Inner projections for two charged anyons with statistics parameter 1/2 in a trap

Two anyons in a plane gain the phase exp(iπα), α = 1/2, on exchange, and their wavefunction vanishes at contact. They have H = ½(p₁² + p₂² + r₁² + r₂²) + V in oscillator units, with V = 0.5/r at distance r. E is the lowest level with relative angular momentum −2 + α and an unexcited centre of mass.

Bounds are rounded outwards (lower ones down, upper ones up). Gaps come from the printed numbers.

Write the state as f(r) times the free r^(3/2) exp(−r²/4). On f, H = 7/2 + K + V, and means ⟨…⟩ have the weight r⁴ exp(−r²/2). Here Krᵏ = k rᵏ − k(k + 3) rᵏ⁻², so Kr = −4/r + r and Kr² = −10 + 2r². Its levels are 0, 2, 4, … ⟨Krᵏ⟩ = 0 and ⟨r⟩ = μ = (8/3)√(2/π) ≈ 2.127692 give ⟨r⁻¹⟩ = (1/4)μ, ⟨r²⟩ = 5, ⟨r³⟩ = 6μ, ⟨r⁴⟩ = 35 and ⟨r⁵⟩ = 48μ.

Schwarz's inequality gives V ≥ |g⟩⟨g|/⟨g²/V⟩ for any g. Choosing g = (K − ε)f makes this weaker repulsion solvable: it lifts as many of K's levels above ε as the quadratic form G = ⟨fg⟩ + ⟨g²/V⟩ has negative directions. Try f = 1 + (1/8)r, with Kf = −(1/2)/r + (1/8)r and 1/V = r/0.5:
⟨f²⟩ = ⟨1 + (1/4)r + (1/64)r²⟩ = 1 + (1/4)μ + 5/64 = 69/64 + (1/4)μ
⟨f Kf⟩ = ⟨−(1/2)/r − 1/16 + (1/8)r + (1/64)r²⟩ = −(1/8)μ − 1/16 + (1/8)μ + 5/64 = 1/64
⟨rf²⟩ = ⟨r + (1/4)r² + (1/64)r³⟩ = μ + 5/4 + (3/32)μ = 5/4 + (35/32)μ
⟨rf Kf⟩ = ⟨−1/2 − (1/16)r + (1/8)r² + (1/64)r³⟩ = −1/2 − (1/16)μ + 5/8 + (3/32)μ = 1/8 + (1/32)μ
⟨r(Kf)²⟩ = ⟨(1/4)/r − (1/8)r + (1/64)r³⟩ = (1/16)μ − (1/8)μ + (3/32)μ = (1/32)μ.
So G ≈ 0.14861 − 2.3760ε + 7.1543ε², negative from 0.084 to 0.249. Hence E − 7/2 ≥ 0.248. This f has the exact cusp, so (K + V)f = 1/16 + (1/8)r, with mean 0.26285 and variance 0.00251. Temple's bound with the free level 2 is 0.261.

At ε = 0.261, one level must be lifted:
f = 1 + 0.1r − 0.0062r²
g = −0.4/r − 0.199 + 0.0739r − 0.0107818r²
⟨fg⟩ ≈ ⟨−0.4/r − 0.239 + 0.05648r − 0.002158r² − 0.0015364r³ + 0.000066847r⁴⟩ ≈ −0.35966
⟨g²/V⟩ ≈ ⟨0.32/r + 0.3184 − 0.039038r − 0.041574r² + 0.019505r³ − 0.0031871r⁴ + 0.00023249r⁵⟩ ≈ 0.35888.
G ≈ −0.00078 < 0, so E − 7/2 ≥ 0.261. Bazley's projection on 1, 2, 4, 8 and 16 of K's eigenfunctions gives 0.234, 0.2526, 0.2589, 0.26088 and 0.26143.

Building f from the first n of 1, r, r², …, with Rayleigh–Ritz in the same, encloses E − 7/2. Gaps are relative to V's shift of this level, about 0.262.
n | lower | upper | gap | time
2 | 0.26072 | 0.26170 | 0.37% | 7 ms
3 | 0.261584 | 0.261633 | 0.019% | 8 ms
4 | 0.2616279 | 0.2616311 | 0.0012% | 10 ms
6 | 0.261630989 | 0.261631007 | 6.9×10⁻⁶% | 20 ms
So 3.761630989 ≤ E ≤ 3.761631007.